Conditions for an energy difference from 2-RDM bounds: 6 electrons in 6 orbitals of vinylsilane with the three bonds at C2 each 16° out of plane

Vinylsilane (C₂H₆Si, SMILES C=C[SiH3], with its heavy atoms numbered from the left), with the three bonds at C2 each 16° out of plane. Bond lengths in Å: C1–C2 1.32; C2–Si 1.88; C1–H5 1.08. We keep 6 electrons in 6 localized RHF/cc-pVDZ orbitals, and freeze the other 26. Filled in the mean field: 1 = σ(C1–H5), 2 = σ(C2–Si), 3 = π(C1–C2). Empty: 4 = π*(C1–C2), 5 = σ*(C2–Si), 6 = σ*(C1–H5).

H = Σ h_pq E_pq + ½ Σ (pq|rs)(E_pq E_rs − δ_qr E_ps), where E_pq = a_p†a_q + b_p†b_q, and a and b annihilate up and down electrons. Our bounds are for this finite model, defined by these rounded integrals, with h_pq = h_qp, (pq|rs) = (qp|rs) = (rs|pq) and all others zero. Repulsion integrals under 8 were replaced by their mean field. All energies are in millihartree.
h11 = −2595, h22 = −2436, h33 = −2265, h44 = −2066, h55 = −1488, h66 = −1686, h12 = −29, h13 = −13, h16 = −180, h23 = −33, h24 = 8, h25 = −287, h34 = −2, h35 = −48, h45 = −47, h46 = 15, h56 = −34
(11|11) = 706, (11|22) = 248, (11|33) = 358, (11|44) = 404, (11|55) = 216, (11|66) = 644, (22|22) = 613, (22|33) = 376, (22|44) = 387, (22|55) = 465, (22|66) = 249, (33|33) = 440, (33|44) = 457, (33|55) = 311, (33|66) = 359, (44|44) = 506, (44|55) = 318, (44|66) = 405, (55|55) = 416, (55|66) = 217, (66|66) = 642
(13|13) = 15, (14|14) = 26, (16|16) = 154, (23|23) = 25, (24|24) = 27, (25|25) = 99, (34|34) = 132, (35|35) = 12, (36|36) = 10, (45|45) = 13, (46|46) = 19
(11|25) = 26, (11|26) = 12, (11|34) = 109, (11|35) = 11, (22|16) = 27, (22|23) = 10, (22|24) = −8, (22|25) = 87, (22|26) = −25, (22|34) = −105, (22|56) = −14, (33|16) = 69, (33|25) = 74, (33|34) = −11, (33|35) = 16, (44|16) = 89, (44|23) = −8, (44|25) = 89, (44|35) = 17, (55|16) = 19, (55|23) = 12, (55|24) = −9, (55|25) = 44, (55|26) = −16, (55|34) = −77, (55|45) = −8, (55|56) = −10, (66|25) = 29, (66|26) = 14, (66|34) = 105, (66|35) = 12
(13|14) = 19, (13|36) = 10, (13|46) = 14, (14|36) = 13, (14|46) = 19, (16|25) = 12, (16|34) = 35, (23|24) = −24, (23|25) = −11, (23|45) = −12, (24|34) = −10, (24|35) = −8, (24|45) = 14, (25|34) = −40, (25|35) = 10, (26|34) = 11, (34|45) = 8, (35|45) = −10, (36|46) = 13

Let Δ be the energy of the lowest triplet with 6 electrons less that of the lowest singlet with 6, which is a spin gap within these orbitals. The difference of two lower bounds only estimates Δ. A rigorous window takes each lower bound against the other state's upper bound, so its width is the sum of the two gaps. Which conditions narrow it? The variational 2-RDM (two-electron reduced density matrix) lower bound, or bootstrap, is a semidefinite program. Its unknowns are the one- and two-body moments (expectation values), and it minimizes ⟨H⟩ under conditions that the true state meets. The moments that it finds, the minimizer, need not be those of any state. They can be taken real, and averaged over spin rotations. For an open shell, averaging over rotations makes the program smaller but the bound weaker. We start with the sum rules ⟨N⟩ = 6, ⟨E_pq N⟩ = 6⟨E_pq⟩ and ⟨S²⟩ = 0 for the singlet, or ⟨N⟩ = 6, ⟨E_pq N⟩ = 6⟨E_pq⟩ and ⟨S²⟩ = 2 for the triplet, and with ⟨O†O⟩ ≥ 0 for every O that removes two electrons (the P condition), adds two (Q) or moves one (G). At each step we try further conditions, going on to larger ones, up to a limit, if none gains much. We shortlist them by their results, and from that list keep for both states the cheapest that narrows the window at least half as much as the best. Where a cost differs between the states we give the larger.

For orbital 1, say, α1 = a1†a1, β1 = b1†b1, α1′ = 1 − α1, n1 = E11, m1 = 2 − n1, q1 = n1 − 1, S1 is its spin, and z1 and s1 project on zero and single occupation. Numbers are computed in floating point unless they are called proved. Proved bounds are rounded outwards. Unproved energies and gains can be off by 1 in their last digit, as we round them so that they add up. Working uses the printed numbers, an expectation value given without working uses the unrounded moments, and a 0 may be a small number rounded.

The upper bounds come from trial states. Their main configurations are given as the number of electrons in each orbital, with their weights rounded down.
With 6 electrons, the lowest singlet eigenvector is at −9038.406, with 222000 94.7%, 220200 3.3%, 022002 0.69%, 202020 0.48%, 211110 0.29%, 121101 0.17%.
With 6 electrons, the lowest triplet eigenvector is at −8837.571, with 221100 93.5%, 221010 2.4%, 212100 1.6%, 021102 0.70%, 201120 0.53%, 212010 0.37%.
They put Δ at 200.835.

Step 1. P, Q and G leave gaps of 3.913 and 12.829. So the difference of the two lower bounds has an error of −8.916, and the window on Δ has width 16.742.

We look at the singlet. We show a few of the moments, rounded, in units of 10⁻⁴. We mostly pick ones that differ a lot from the trial state's, or that a test below depends on.
moment | meaning | trial state | minimizer
z1 | σ(C1–H5) empty | 75 | 92
m1m3 | holes in σ(C1–H5) times holes in π(C1–C2) | 30 | 139
m1n4 | holes in σ(C1–H5) times electrons in π*(C1–C2) | 39 | 149
n4n5 | electrons in π*(C1–C2) times electrons in σ*(C2–Si) | 44 | 164
S1·S4 | spin correlation of σ(C1–H5) and π*(C1–C2) | 3 | 11
E61² | a pair from σ(C1–H5) to σ*(C1–H5) | −1698 | −1810
E62E43 | electrons from σ(C2–Si) to σ*(C1–H5) and from π(C1–C2) to π*(C1–C2) | −206 | −745
Against the trial state, the minimizer changes the terms of H that move no electrons by +4.89. Among the others, it saves most on moving a pair from σ(C1–H5) to σ*(C1–H5) (−1.72), then two electrons from σ(C2–Si) and π(C1–C2) to π*(C1–C2) and σ*(C1–H5) (−1.19), then two electrons from σ(C1–H5) and π(C1–C2) to π*(C1–C2) and σ*(C1–H5) (−1.18).
With K = n4 + n5 + n6 electrons excited, ⟨K(K − 1)⟩/⟨K⟩ would be 1 for double excitations alone. It is 1.05 in the trial state and 1.51 in the minimizer, whose excitations come in larger bunches.

To find the numbered tests, we scan thousands of simple inequalities at the minimizer, and pick a few that it breaks, favouring short ones with a large estimated gain.

(1) The spin of π*(C1–C2) can couple to σ(C1–H5) only while that holds one electron, and S1·S4 is −¾ in a singlet and ¼ in a triplet. So S1·S4 ≤ ¼ s1.
⟨¼ s1 − S1·S4⟩ = ¼(8) − 11 = −9, which is impossible. The trial state gives 1.8. Mixing in 9/10.8 ≈ 83% of the trial state would repair it, so alone it can close at most that much of the gap.

We look at the triplet. The unit is now 10⁻³.
moment | meaning | trial state | minimizer
s3 | π(C1–C2) singly occupied | 977 | 804
s4 | π*(C1–C2) singly occupied | 970 | 800
m1n6 | holes in σ(C1–H5) times electrons in σ*(C1–H5) | 33 | 77
S3·S6 | spin correlation of π(C1–C2) and σ*(C1–H5) | −1 | 9
E61² | a pair from σ(C1–H5) to σ*(C1–H5) | −172 | −246
Against the trial state, the minimizer changes the terms of H that move no electrons by +14.83. Among the others, it saves most on moving a pair from σ(C1–H5) to σ*(C1–H5) (−11.43), then a pair from π(C1–C2) to π*(C1–C2) (−8.24), then a pair from σ(C2–Si) to σ*(C2–Si) (−6.78).

(2) X = α1′ + β2′ − α6 takes integer values, so X(X − 1) ≥ 0.
⟨½X(X − 1)⟩ = ⟨α6 + α1′β2′ − α1′α6 − β2′α6⟩ = 22 + 8 − 19 − 14 = −3, which is impossible. The trial state gives 1. So alone it can close at most 3/4 ≈ 75% of the gap.

(3) The spin of π(C1–C2) can couple to σ*(C1–H5) only while that holds one electron. So S3·S6 ≤ ¼ s6.
⟨¼ s6 − S3·S6⟩ = ¼(13) − 9 = −5.75, which is impossible. The trial state gives 1.5. So alone it can close at most 5.75/7.25 ≈ 79% of the gap.

Erdahl's T1 condition is ⟨O†O + OO†⟩ ≥ 0 for any sum O of products of three annihilators. The three-body terms cancel. T2 is like T1, but for products of a creator followed by two annihilators. T2′ extends T2 by letting each of its two squares add its own single annihilators, on any of the same orbitals, to O. Three sets in braces give the orbitals for each of O's three factors. Doublet or quartet limits O to that spin. We can ask that a few orbitals have a positive reduced density matrix, with only the electron numbers and spins that the other orbitals can complete. Its higher moments are new unknowns, shared with any other condition on those orbitals.
A condition's cost is its number of Lagrange multipliers: one for an equation or inequality, and r(r + 1)/2 for each spin block with r rows, which makes 2034 for P, Q and G. Its gain is the rise in the bound when we add it and solve again.
To search for good orbitals for a type of condition, we estimate the gains of many choices for one state, solve with up to three of the most promising, and list the best for that state. Other candidates may just take the orbitals of a numbered test. In all we solve with 14 conditions, and list 10.
condition | cost | singlet's gain | triplet's gain | error | width
(1) alone | 1 | 0.110 | 0.732 | −8.294 | 15.900
(3) alone | 1 | 0.003 | 0.793 | −8.126 | 15.946
(2) alone | 1 | 0.000 | 0.500 | −8.416 | 16.242
density matrix of {1,4} | 15 | 0.110 | 0.734 | −8.292 | 15.898
(3) for every choice of orbitals | 30 | 0.131 | 4.218 | −4.829 | 12.393
(2) for every choice of orbitals | 60 | 0.065 | 0.748 | −8.233 | 15.929
T2 on {1,2,3,4,5}†{1}{6} | 70 | 0.201 | 4.342 | −4.775 | 12.199
T2′ on {3,4}†{1}{6} | 81 | 0.117 | 2.793 | −6.240 | 13.832
quartet T2 on {1,2,3,6}†{1,4,6}{3,4,6} | 300 | 1.355 | 0.000 | −10.271 | 15.387
T1 on {1,2}{5,6}{3,4,5} | 308 | 0.430 | 5.559 | −3.787 | 10.753
We keep (3) for every choice of orbitals, and the gaps become 3.782 and 8.611.

Step 2. The triplet has the larger gap. The unit is now 10⁻⁴.
moment | meaning | trial state | minimizer
q3 | excess electrons in π(C1–C2) | 215 | 800
s3 | π(C1–C2) singly occupied | 9773 | 9164
z1 | σ(C1–H5) empty | 75 | 100
m1n6 | holes in σ(C1–H5) times electrons in σ*(C1–H5) | 331 | 528
E61² | a pair from σ(C1–H5) to σ*(C1–H5) | −1715 | −1969

The negative eigenvalues of the whole T1 matrix, over spin orbitals, add up to −1206 in those units, with most weight on products of the orbitals 136 (9%), 146 (9%), 235 (8%) and 245 (8%). Those of T2 add up to −3747, led by 3†16 (3%), 4†25 (3%), 6†46 (3%) and 6†36 (3%).

(4) X = α1′ + β1′ − α6 takes integer values, so X(X − 1) ≥ 0.
⟨½X(X − 1)⟩ = ⟨α6 + α1′β1′ − α1′α6 − β1′α6⟩ = 152 + 100 − 128 − 136 = −12, which is impossible. The trial state gives 1.

(5) This tests the amplitude for moving an electron from π(C1–C2) to π*(C1–C2) with the T1 operators u = a1b3a6, v = a1a4b6 and w = b1a3a6, writing (u,v) for ⟨u†v + vu†⟩.
(u,u) = ⟨α1β3α6 + α1′β3′α6′⟩ = ⟨α1′ − α1′β3 − α1′α6 + β3α6⟩ = 194 − 117 − 128 + 66 = 15
(v,v) = ⟨α1α4β6 + α1′α4′β6′⟩ = ⟨α1′ − α1′α4 − α1′β6 + α4β6⟩ = 194 − 86 − 136 + 77 = 49
(w,w) = ⟨β1α3α6 + β1′α3′α6′⟩ = ⟨β1′ − β1′α3 − β1′α6 + α3α6⟩ = 194 − 117 − 136 + 83 = 24
(u,v) = ⟨−a4†b6†b3a6⟩ = −35
(u,w) = ⟨−a1†b3†b1a3⟩ = 31
(v,w) = 0
For O = 3u + 2v − 2w, (O,O) = 9(15) + 4(49) + 4(24) + 12(−35) − 12(31) − 8(0) = −365, which is impossible. The trial state gives 61.

Braces limit O to some orbitals.
We solve with 11 conditions, and list 8.
condition | cost | singlet's gain | triplet's gain | error | width
(4) alone | 1 | 0.000 | 0.149 | −4.680 | 12.244
T1 on {1}{6}{3,4} | 13 | 0.058 | 1.188 | −3.699 | 11.147
density matrix of {1,6} | 15 | 0.004 | 0.170 | −4.663 | 12.219
doublet T1 on {1,6}{1,6}{3,4} | 36 | 0.745 | 2.953 | −2.621 | 8.695
T1 on {1,6}{1,6}{3,4} | 39 | 0.881 | 2.953 | −2.757 | 8.559
T1 on {1,3,4,6} | 220 | 1.493 | 3.190 | −3.132 | 7.710
density matrices of {2,3,4}, {2,3,5} and {3,4,6} | 315 | 0.545 | 2.953 | −2.421 | 8.895
T2′ on {1,3}†{1,2}{4,6} | 387 | 0.883 | 0.184 | −5.528 | 11.326
We keep doublet T1 on {1,6}{1,6}{3,4}, and the gaps become 3.037 and 5.658.

Step 3. The triplet has the larger gap.
moment | meaning | trial state | minimizer
q3 | excess electrons in π(C1–C2) | 215 | 622
s3 | π(C1–C2) singly occupied | 9773 | 9353
m2n5 | holes in σ(C2–Si) times electrons in σ*(C2–Si) | 277 | 489
n5n6 | electrons in σ*(C2–Si) times electrons in σ*(C1–H5) | 9 | 205
E52² | a pair from σ(C2–Si) to σ*(C2–Si) | −1433 | −1788

(6) This tests the spins and occupations of σ(C1–H5), σ*(C2–Si) and σ*(C1–H5) with the T2 operators u = a5†a1a6, v = b5†b1a6 and w = b5†a1b6.
(u,u) = ⟨α1α5′α6 + α1′α5α6′⟩ = ⟨α6 + α1′α5 − α1′α6 − α5α6⟩ = 118 + 45 − 100 − 58 = 5
(v,v) = ⟨β1β5′α6 + β1′β5α6′⟩ = ⟨α6 + β1′β5 − β1′α6 − β5α6⟩ = 118 + 45 − 104 − 45 = 14
(w,w) = ⟨α1β5′β6 + α1′β5β6′⟩ = ⟨β6 + α1′β5 − α1′β6 − β5β6⟩ = 118 + 69 − 104 − 58 = 25
(u,v) = ⟨a1†b5†b1a5⟩ = −23
(u,w) = ⟨a5†b6†b5a6⟩ = −13
(v,w) = ⟨−a1†b6†b1a6⟩ = 4
For O = 3u + 2v + w, (O,O) = 9(5) + 4(14) + 25 + 12(−23) + 6(−13) + 4(4) = −212, which is impossible. The trial state gives 139.

(7) This tests the amplitude for moving an electron from σ(C2–Si) to π(C1–C2) with the T1 operators u = a2a3b5, v = a2b3a5 and w = a2b2a5.
(u,u) = ⟨α2α3β5 + α2′α3′β5′⟩ = ⟨α2′ − α2′α3 − α2′β5 + α3β5⟩ = 243 − 167 − 129 + 127 = 74
(v,v) = ⟨α2β3α5 + α2′β3′α5′⟩ = ⟨α2′ − α2′β3 − α2′α5 + β3α5⟩ = 243 − 197 − 115 + 127 = 58
(w,w) = ⟨α2β2α5 + α2′β2′α5′⟩ = ⟨α5 + α2′β2′ − α2′α5 − β2′α5⟩ = 291 + 88 − 115 − 129 = 135
(u,v) = ⟨−a3†b5†b3a5⟩ = 67
(u,w) = ⟨−a3†b5†b2a5⟩ = −31
(v,w) = ⟨−b3†b2α2′ + b3†b2α5⟩ = −(−16) + 44 = 60
For O = 2u − 2v + w, (O,O) = 4(74) + 4(58) + 135 − 8(67) + 4(−31) − 4(60) = −237, which is impossible. The trial state gives 68.

We solve with 12 conditions, and list 8.
condition | cost | singlet's gain | triplet's gain | error | width
(6) with any coefficients | 6 | 0.000 | 0.130 | −2.491 | 8.565
density matrix of {2,3,5} | 105 | 0.406 | 1.323 | −1.704 | 6.966
density matrix of {1,5,6} | 105 | 0.135 | 0.460 | −2.296 | 8.100
T1 on {2,5}{2,3,5}{2,4,5} | 115 | 0.470 | 2.444 | −0.647 | 5.781
T1 on {1,3}{1,3,4}{1,2,3,6} | 281 | 0.801 | 0.182 | −3.240 | 7.712
density matrices of {2,3,4}, {2,3,5} and {2,4,5} | 315 | 0.667 | 2.497 | −0.791 | 5.531
T2′ on {3,4}†{2,5}{2,3,5} | 321 | 0.180 | 1.038 | −1.763 | 7.477
doublet T1 on {2}{1,2,4,5}{1,3,4,5,6} | 351 | 0.487 | 2.544 | −0.564 | 5.664
We keep the density matrix of {2,3,5}, and the gaps become 2.631 and 4.335.

Step 4. The triplet has the larger gap.
moment | meaning | trial state | minimizer
q3 | excess electrons in π(C1–C2) | 215 | 537
s3 | π(C1–C2) singly occupied | 9773 | 9439
m2n6 | holes in σ(C2–Si) times electrons in σ*(C1–H5) | 8 | 198
n5n6 | electrons in σ*(C2–Si) times electrons in σ*(C1–H5) | 9 | 185
E52² | a pair from σ(C2–Si) to σ*(C2–Si) | −1433 | −1666

(8) This tests the amplitude for moving two electrons from σ(C1–H5) and σ*(C2–Si) to σ(C2–Si) and σ*(C1–H5) with the T2 operators u = a5†a1a6, v = b5†b1a6 and w = b2†a1b1.
(u,u) = ⟨α1α5′α6 + α1′α5α6′⟩ = ⟨α6 + α1′α5 − α1′α6 − α5α6⟩ = 120 + 43 − 99 − 53 = 11
(v,v) = ⟨β1β5′α6 + β1′β5α6′⟩ = ⟨α6 + β1′β5 − β1′α6 − β5α6⟩ = 120 + 43 − 104 − 39 = 20
(w,w) = ⟨α1β1β2′ + α1′β1′β2⟩ = ⟨β2′ + α1′β1′ − α1′β2′ − β1′β2′⟩ = 215 + 80 − 41 − 64 = 190
(u,v) = ⟨a1†b5†b1a5⟩ = −23
(u,w) = ⟨a6†b2†b1a5⟩ = 19
(v,w) = ⟨a6†b2†b5a1⟩ = 24
For O = 5u + 4v − w, (O,O) = 25(11) + 16(20) + 190 + 40(−23) − 10(19) − 8(24) = −517, which is impossible. The trial state gives 498.

(9) This tests the spins and occupations of σ(C1–H5), σ(C2–Si) and σ*(C1–H5) with the T1 operators u = a1b2a6, v = b1a2a6 and w = a1a2b6.
(u,u) = ⟨α1β2α6 + α1′β2′α6′⟩ = ⟨α6 + α1′β2′ − α1′α6 − β2′α6⟩ = 120 + 41 − 99 − 56 = 6
(v,v) = ⟨β1α2α6 + β1′α2′α6′⟩ = ⟨α6 + β1′α2′ − β1′α6 − α2′α6⟩ = 120 + 41 − 104 − 43 = 14
(w,w) = ⟨α1α2β6 + α1′α2′β6′⟩ = ⟨β6 + α1′α2′ − α1′β6 − α2′β6⟩ = 120 + 64 − 104 − 56 = 24
(u,v) = ⟨−a1†b2†b1a2⟩ = 23
(u,w) = ⟨−a2†b6†b2a6⟩ = 14
(v,w) = ⟨−a1†b6†b1a6⟩ = 5
For O = 3u − 2v − w, (O,O) = 9(6) + 4(14) + 24 − 12(23) − 6(14) + 4(5) = −206, which is impossible. The trial state gives 134. So alone it can close at most 206/340 ≈ 61% of the gap.

We solve with 14 conditions, and list 7.
condition | cost | singlet's gain | triplet's gain | error | width
(9) alone | 1 | 0.000 | 0.164 | −1.540 | 6.802
(8) with any coefficients | 6 | 0.000 | 0.111 | −1.593 | 6.855
(9) with any coefficients | 6 | 0.000 | 0.165 | −1.539 | 6.801
quartet T2 on {1,2,3,4}†{1,4,6}{3,4,6} | 300 | 0.726 | 0.000 | −2.430 | 6.240
T2′ on {5,6}†{1}{2,4,5,6} | 387 | 0.000 | 0.335 | −1.369 | 6.631
doublet T1 on {2,5}{3,4,6}{2,3,4,5} | 406 | 0.380 | 1.526 | −0.558 | 5.060
T1 on {2,4}{2,5}{1,2,3,5,6} | 433 | 0.642 | 1.488 | −0.858 | 4.836
We keep doublet T1 on {2,5}{3,4,6}{2,3,4,5}, and the gaps become 2.251 and 2.809.

Step 5. The triplet has the larger gap.
moment | meaning | trial state | minimizer
q3 | excess electrons in π(C1–C2) | 215 | 451
s3 | π(C1–C2) singly occupied | 9773 | 9531
m2n6 | holes in σ(C2–Si) times electrons in σ*(C1–H5) | 8 | 151
n5n6 | electrons in σ*(C2–Si) times electrons in σ*(C1–H5) | 9 | 164
E61 | an electron from σ(C1–H5) to σ*(C1–H5) | −259 | −303

(10) This tests the spins and occupations of σ(C1–H5), σ(C2–Si) and σ*(C1–H5) with the T1 operators u = a1b2a6, v = b1a2a6 and w = a1b1a6.
(u,u) = ⟨α1β2α6 + α1′β2′α6′⟩ = ⟨α6 + α1′β2′ − α1′α6 − β2′α6⟩ = 114 + 29 − 97 − 44 = 2
(v,v) = ⟨β1α2α6 + β1′α2′α6′⟩ = ⟨α6 + β1′α2′ − β1′α6 − α2′α6⟩ = 114 + 29 − 101 − 32 = 10
(w,w) = ⟨α1β1α6 + α1′β1′α6′⟩ = ⟨α6 + α1′β1′ − α1′α6 − β1′α6⟩ = 114 + 80 − 97 − 101 = −4, which is already impossible
(u,v) = ⟨−a1†b2†b1a2⟩ = 22
(u,w) = ⟨−b2†b1α1′ + b2†b1α6⟩ = −(−1) + 5 = 6
(v,w) = ⟨a2†a1β1′ − a2†a1α6⟩ = −1 − 1 = −2
For O = 2u − 2v − w, (O,O) = 4(2) + 4(10) + (−4) − 8(22) − 4(6) + 4(−2) = −164, which is impossible. The trial state gives 70.

(11) This tests the spins and occupations of σ(C1–H5), σ*(C2–Si) and σ*(C1–H5) with the T2 operators u = a5†a1a6, v = b5†b1a6 and w = b6†b2a6.
(u,u) = ⟨α1α5′α6 + α1′α5α6′⟩ = ⟨α6 + α1′α5 − α1′α6 − α5α6⟩ = 114 + 38 − 97 − 47 = 8
(v,v) = ⟨β1β5′α6 + β1′β5α6′⟩ = ⟨α6 + β1′β5 − β1′α6 − β5α6⟩ = 114 + 38 − 101 − 35 = 16
(w,w) = ⟨β2α6β6′ + β2′α6′β6⟩ = ⟨α6 − β2′α6 + β2′β6 − α6β6⟩ = 114 − 44 + 32 − 79 = 23
(u,v) = ⟨a1†b5†b1a5⟩ = −22
(u,w) = ⟨a1†b6†b2a5⟩ = 3
(v,w) = ⟨−b1†b6†b5b2⟩ = 6
For O = 5u + 4v − w, (O,O) = 25(8) + 16(16) + 23 + 40(−22) − 10(3) − 8(6) = −479, which is impossible. The trial state gives 407.

We solve with 18 conditions, and list 10.
condition | cost | singlet's gain | triplet's gain | error | width
(10) with any coefficients | 6 | 0.002 | 0.201 | −0.359 | 4.857
T2 on {5,6}†{6}{1,2} | 46 | 0.010 | 0.147 | −0.421 | 4.903
T2 on {3,5}†{1}{4,5,6} | 99 | 0.011 | 0.273 | −0.296 | 4.776
T1 on {6}{1,2,3}{2,5,6} | 120 | 0.060 | 0.559 | −0.059 | 4.441
doublet T1 on {1}{1,2,4}{1,4,5,6} | 120 | 0.075 | 0.500 | −0.133 | 4.485
density matrices of {1,2,3}, {1,5,6} and {4,5,6} | 315 | 0.130 | 0.885 | +0.197 | 4.045
T1 on {1,3}{1,2,3,4}{1,3,4,6} | 451 | 0.870 | 0.446 | −0.982 | 3.744
T1 on {1,2,4,5,6} | 875 | 0.832 | 0.902 | −0.488 | 3.326
T2 on {1,2,3,4,5,6}†{1,2}{1,6} | 1074 | 0.293 | 0.553 | −0.298 | 4.214
T1 on {1,2,3}{2,4,5,6}{2,4,5,6} | 1110 | 0.906 | 1.142 | −0.322 | 3.012
We keep T1 on {1,3}{1,2,3,4}{1,3,4,6}, and the gaps become 1.381 and 2.363. The window is narrower, but the two errors cancel less well than before.

Step 6. The triplet has the larger gap.
moment | meaning | trial state | minimizer
q3 | excess electrons in π(C1–C2) | 215 | 385
s3 | π(C1–C2) singly occupied | 9773 | 9600
m1n5 | holes in σ(C1–H5) times electrons in σ*(C2–Si) | 9 | 176
S1·S5 | spin correlation of σ(C1–H5) and σ*(C2–Si) | 0 | 22
E61 | an electron from σ(C1–H5) to σ*(C1–H5) | −259 | −280

(12) This tests the amplitude for moving an electron from σ(C1–H5) to π(C1–C2) with the T1 operators u = a1b5a6, v = b1a5a6 and w = a3b5a6.
(u,u) = ⟨α1β5α6 + α1′β5′α6′⟩ = ⟨α1′ − α1′β5 − α1′α6 + β5α6⟩ = 11
(v,v) = ⟨β1α5α6 + β1′α5′α6′⟩ = ⟨β1′ − β1′α5 − β1′α6 + α5α6⟩ = 18
(w,w) = ⟨α3β5α6 + α3′β5′α6′⟩ = ⟨1 − α3 − β5 − α6 + α3β5 + α3α6 + β5α6⟩ = 4665
(u,v) = ⟨−a1†b5†b1a5⟩ = 15
(u,w) = ⟨−a3†a1 + a3†a1β5 + a3†a1α6⟩ = −186
(v,w) = ⟨−a3†b5†b1a5⟩ = −2
For O = 20u − 12v + w, (O,O) = 400(11) + 144(18) + 4665 − 480(15) + 40(−186) − 24(−2) = −2935, which is impossible. The trial state gives 6351. So alone it can close at most 2935/9286 ≈ 32% of the gap.

We solve with 20 conditions, and list 11.
condition | cost | singlet's gain | triplet's gain | error | width
(12) alone | 1 | 0.000 | 0.056 | −0.926 | 3.688
T1 on {5,6}{5,6}{1,2,3,4} | 146 | 0.003 | 0.350 | −0.635 | 3.391
T1 on {3}{1,2,4,5}{1,2,3,4,5,6} | 461 | 0.374 | 0.112 | −1.244 | 3.258
quartet T2 on {1,4,5,6}†{1,4,5,6}{3,4,5,6} | 820 | 0.249 | 0.019 | −1.212 | 3.476
density matrix of {1,3,5,6} | 860 | 0.269 | 0.571 | −0.680 | 2.904
density matrix of {2,4,5,6} | 860 | 0.327 | 0.827 | −0.482 | 2.590
T2 on {2,3,4,5,6}†{1,6}{1,5,6} | 940 | 0.054 | 0.203 | −0.833 | 3.487
doublet T1 on {1,2,3}{1,4,5,6}{1,4,5,6} | 990 | 0.397 | 0.804 | −0.575 | 2.543
doublet T1 | 2485 | 0.842 | 1.313 | −0.511 | 1.589
all of T1 | 2695 | 0.861 | 1.313 | −0.530 | 1.570
quartet T2 on {1,2,4,5,6}†{1,3,4,5,6}{2,3,4,5,6} | 2850 | 0.687 | 0.098 | −1.571 | 2.959
We keep the density matrix of {2,4,5,6}, and the gaps become 1.054 and 1.536.

For comparison, P, Q and G would leave 0.520 and 1.053 with all of T1 at a cost of 2695, or 0.053 and 0.456 with all of T2′ at a cost of 30201.

For the member of the multiplet with Sz = S, which S₊ annihilates, instead of the average over rotations, P, Q and G alone would cost 5772 and leave an energy gap of 0.322 for the triplet.

For the conditions that we kept, the Lagrange multipliers write H as a constant plus terms with nonnegative expectation values (a sum-of-squares certificate, too long to print). Rounding them and the trial states, checking in exact arithmetic and rounding the result outwards proves −9039.460 ≤ E(singlet) ≤ −9038.405 and −8839.108 ≤ E(triplet) ≤ −8837.571.
So 199.297 ≤ Δ ≤ 201.889.